How much frustration a ferromagnet on the line graph of the kagome lattice survives, J = (−1, −0.25, J₃)

Spins 1/2 sit on the infinite line graph of the kagome lattice (a site on each of its bonds, with two sites joined if those bonds meet). Its 2D cell has six sites (A1 to A6), and A2(0,1) is A2 shifted by (0,1) cells. Each cell's 18 bonds form three symmetry classes:
class 1, J₁ = −1: A1–A3, A1–A5, A2–A4, A2–A6, A3–A5, A4–A6 (making triangles)
class 2, J₂ = −0.25: A1–A2, A1–A2(0,1), A3–A4, A3–A4(1,0), A5–A6(1,0), A5–A6(0,1) (making chains)
class 3, J₃ > 0: A1–A4, A1–A6(0,1), A2–A3, A2–A5(0,−1), A3–A6(1,0), A4–A5(−1,0) (making hexagons)
H = Σ J Sᵢ·Sⱼ counts each bond once, with ħ = 1. Bound J₃*, the largest J₃ at which the fully polarized state is a ground state.

Bounds are rounded outwards (lower ones down, upper ones up), and a tiny safety margin can shift even round values. Gaps and percentages come from the printed bounds.

Let p₁, p₂, p₃ average the singlet projector Π = 1/4 − S·S by class. A cell's energy exceeds the polarized state's by 6p₁ + 1.5 p₂ − 6J₃p₃. Three spins obey aΠ₁₂ + bΠ₂₃ ≥ Π₁₃/(1/a + 1/b) for a, b > 0, like conductances in series. The path A1–A3–A4 spans a class-3 bond. Sharing each ferromagnetic coupling among that path's symmetry copies gives 1 to its one class-1 bond and 1/4 to its one class-2 bond. So J₃* ≥ 1/(1 + 4) = 1/5.

To test magnons of long wavelength, tilt the spins by small angles proportional to u = 0, 0, 0, 0, 0, 0 on A1, A2, A3, A4, A5, A6, growing by 0 and 1 per cell along the axes. A bond's Π is then proportional to (Δu)², and by class Σ(Δu)² is 0, 2 × 1² = 2 and 2 × 1² = 2. So J₃* ≤ (0.25 × 2)/2 = 1/4 = 0.25.

Each of these optimized states lies below the polarized one for J₃ over its entry, by interval arithmetic.
state | J₃* ≤
two magnons over 3000 nearby relative positions, with Bloch phases (0°, 0°) per cell | 0.231
three magnons over 9000 nearby relative positions, with Bloch phases (0°, 0°) per cell | 0.228
four magnons over 12000 nearby relative positions, with Bloch phases (0°, 0°) per cell | 0.230
six unentangled spins, repeated by (1,0) (0,1), with p₃ = 0.50 | 0.251
two 12-site clusters, repeated by (2,0) (0,2), with p₃ = 0.51 | 0.236
two 12-site clusters joined by six 4-site gates, repeated by (2,−2) (1,1), with p₃ = 0.57 | 0.232

Spread the coefficients of 6p₁ + 1.5 p₂ − 6J₃p₃ over a cluster to make an operator W, perhaps with added terms whose weights cancel over equivalent places. If W ≥ 0, then summing its symmetry copies shows that no state lies below the polarized one, so J₃* ≥ J₃. Here are six of 50 clusters tried with tuned weights, each the best trade-off of bound and simplicity in its size range, except III, picked as a weaker contrast:
I, A1 with two of its six neighbours and two further sites: A1, A3, A5, A4(1,0), A6(1,0)
II, a triangle with five of its nine neighbours: A1, A2, A4, A3, A6, A5(−1,0), A3(−1,0), A5(0,−1)
III, a tetrahedron with four of its ten neighbours: A1, A2, A3, A4, A1(0,−1), A2(0,1), A3(−1,0), A4(1,0)
IV, A1 with its six neighbours and four further sites: A1, A3, A5, A4, A6(0,1), A2, A2(0,1), A4(1,0), A6(1,0), A6, A4(0,1)
V, a class-1 triangle with its six neighbours and three further sites: A1, A3, A5, A2, A4, A2(0,1), A4(1,0), A6(1,0), A6(0,1), A6, A2(1,0), A4(0,1)
VI, a tetrahedron with its ten neighbours: A1, A2, A3, A4, A5, A6, A5(−1,0), A5(0,−1), A6(1,0), A6(0,1), A1(0,−1), A2(0,1), A3(−1,0), A4(1,0)
The table has the best J₃ at which a search by Newton's method certified each, to 0.001, with the number of free weights in brackets.
cluster | sites | equal weights | tuned weights | added pair terms | added four-site terms | gap relative to 0.228 | seconds
I | 5 | 0.191 | 0.205 (2) | none free | none free | 10% | 0.3
II | 8 | 0.213 | 0.217 (12) | 0.219 (21) | not run | 3.9% | 1
III | 8 | 0.079 | 0.199 (1) | none free | none free | 13% | 1
IV | 11 | 0.204 | 0.222 (9) | 0.223 (19) | not run | 2.2% | 7
V | 12 | 0.205 | 0.223 (2) | 0.223 (3) | not run | 2.2% | 3
VI | 14 | 0.218 | 0.223 (6) | 0.224 (12) | not run | 1.8% | 39

At J₃ = 0.22, number the sites of IV from 1 to 11 and share out these weights evenly:
Π, class 1, total 6: 3.62 over 1–2, 1–3; 1.67 over 2–3; 0.4 over 4–6, 5–7; 0.07 over 4–10, 5–11; 0.08 over 6–10, 7–11; 0.16 over 8–9
Π, class 2, total 1.5: 0.53 over 1–6, 1–7; 0.52 over 2–4, 3–5; 0.45 over 2–8, 3–9
Π, class 3, total −1.32: −0.46 over 1–4, 1–5; −0.46 over 2–6, 3–7; −0.4 over 2–9, 3–8
Interval Cholesky factorization proves W ≥ 0.0030 outside the polarized multiplet, where it vanishes, so J₃* ≥ 0.22. The table's 0.222 comes from a separate certificate at that J₃, with the weights tuned to seven decimals.

The best lower bound is the table's entry for VI with added pair terms, whose certificate isn't printed. So 0.224 ≤ J₃* ≤ 0.228. Cluster VI closes 86% of the distance from 0.2 to 0.228. The softest single magnon found would put the threshold at 0.250, which the state of three magnons proves too high by at least 0.022.